Seven quantum particles joined as a network of 14 bonds: bounds from springs

Seven distinguishable particles of mass 1 move in the three-dimensional continuum at zero total momentum. They are bonded along 12, 13, 14, 15, 16, 23, 24, 25, 26, 27, 34, 35, 45, 56, and H = Σpᵢ²/2mᵢ + Σ_bonds v(r), with ħ = 1. Bound the ground-state energy E for v = ln r and v = r⁴.

Bounds are rounded outwards (lower ones down, upper ones up), and the constants in their formulas in the safe direction; error margins can move even an exact value by one in its last digit. Percentages come from the printed numbers.

If the kinetic energy is at least Σap², with each p conjugate to its bond, then E is at least the sum of the lowest levels e(a) of ap² + v. The naive split divides each particle's 1/2m equally among its bonds. Any springs kr²/2 on the bonds give a split that wastes nothing: if their ground state has ⟨r²⟩ = (3/2)D on a bond, then a = kD²/2 and p = Σₗ⟨rₗ·r⟩pₗ/⟨r²⟩ (optimized Hall–Post). In the tables D, a and e are rounded down in turn, and sums count each bond of a row. For k = 1 the normal modes' z = ω² solve (z − 1)(z − 3)(z − 5)(z − 6)²(z − 7) = 0, and are 1, 3, 5, 6, 6, 7, so Σω = ΣD ≈ 12.51.
bonds | naive a | D | a
12, 25 | 1/10 + 1/12 = 11/60 | 0.80089 | 0.32071
13, 14, 35, 45 | 1/10 + 1/8 = 9/40 | 0.86416 | 0.37338
15 | 1/10 + 1/10 = 1/5 | 0.81649 | 0.33332
16, 56 | 1/10 + 1/6 = 4/15 | 0.92923 | 0.43173
23, 24 | 1/12 + 1/8 = 5/24 | 0.84855 | 0.36001
26 | 1/12 + 1/6 = 1/4 | 0.91362 | 0.41735
27 | 1/12 + 1/2 = 7/12 | 1.27429 | 0.81190
34 | 1/8 + 1/8 = 1/4 | 0.89442 | 0.39999

For v = ln r, scaling gives e(a) ≥ 1.04433 + (ln a)/2. The best springs obey k ∝ 1/D, solved by iteration (0.06 s) and rounded.
bond | naive e | e at k = 1 | tuned k | D | a | e
12 (×2) | 0.1961 | 0.4757 | 1 | 0.8290 | 0.3436 | 0.5101
13 (×4) | 0.2985 | 0.5517 | 0.92 | 0.8987 | 0.3715 | 0.5492
15 | 0.2396 | 0.4950 | 0.99 | 0.8414 | 0.3504 | 0.5199
16 (×2) | 0.3834 | 0.6243 | 0.83 | 0.9999 | 0.4149 | 0.6044
23 (×2) | 0.2600 | 0.5335 | 0.94 | 0.8853 | 0.3683 | 0.5449
26 | 0.3511 | 0.6074 | 0.84 | 0.9873 | 0.4093 | 0.5976
27 | 0.7748 | 0.9401 | 0.45 | 1.8431 | 0.7643 | 0.9099
34 | 0.3511 | 0.5861 | 0.88 | 0.9386 | 0.3876 | 0.5704
Summing over bonds gives E ≥ 4.5896 (naive), 8.1024 (k = 1) and 8.1134 (tuned k). Parabolas α + 0.647 kr²/2 that touch v lie above it, so envelope theory gives Σα + (3/2)Σω ≤ −2.9817 + 17.4113 × √0.647, and E ≤ 11.0234. A Gaussian with variances sD has ⟨H⟩ ≤ 4.3529/s + 7 ln s + 4.7660, so E ≤ 8.4406 at s = 0.622. Write it as exp(−ρ²/4s). Any function of this hyperradius ρ sees at most −0.96732∇² + 14 ln ρ − 15.070 in 18 dimensions, the operator that reproduces those terms, so E ≤ 8.3766.
Thus 8.1134 ≤ E ≤ 8.3766. Relative to ⟨T⟩ = 7, the three splits fall short by 54%, 3.9% and 3.8%, and the envelope misses by 38%. Tuning the springs closes 4% of the gap left at k = 1.

For v = r⁴, scaling gives e(a) ≥ 3.79967 a^(2/3). The best springs obey k ∝ D, solved by iteration (0.06 s) and rounded.
bond | naive e | e at k = 1 | tuned k | D | a | e
12 (×2) | 1.226 | 1.78027 | 0.72 | 0.92197 | 0.30601 | 1.72545
13 (×4) | 1.405 | 1.97021 | 0.77 | 0.98802 | 0.37583 | 1.97882
15 | 1.299 | 1.82664 | 0.73 | 0.93968 | 0.32229 | 1.78611
16 (×2) | 1.574 | 2.17047 | 0.81 | 1.04480 | 0.44210 | 2.20508
23 (×2) | 1.335 | 1.92289 | 0.75 | 0.97166 | 0.35404 | 1.90157
26 | 1.507 | 2.12200 | 0.8 | 1.02706 | 0.42194 | 2.13753
27 | 2.652 | 3.30684 | 1 | 1.28918 | 0.83099 | 3.35848
34 | 1.507 | 2.06274 | 0.79 | 1.01665 | 0.40826 | 2.09107
Summing over bonds gives E ≥ 20.855 (naive), 28.94632 (k = 1) and 28.95267 (tuned k). Parabolas α + 3.91 kr²/2 that touch v lie below it, so envelope theory gives Σα + (3/2)Σω ≥ −8.259 + 16.681 × √3.91, and E ≥ 24.725. A Gaussian with variances sD has ⟨H⟩ ≤ 4.1704/s + 214.65 s², so E ≤ 29.318 at s = 0.213. Functions of its hyperradius see at most −0.92676∇² + 0.59626 ρ⁴ in 18 dimensions, so E ≤ 29.222.
Thus 28.95267 ≤ E ≤ 29.222. Relative to the best upper bound, the three splits fall short by 29%, 0.94% and 0.92%, and the envelope misses by 15%. Tuning the springs closes 2% of the gap left at k = 1.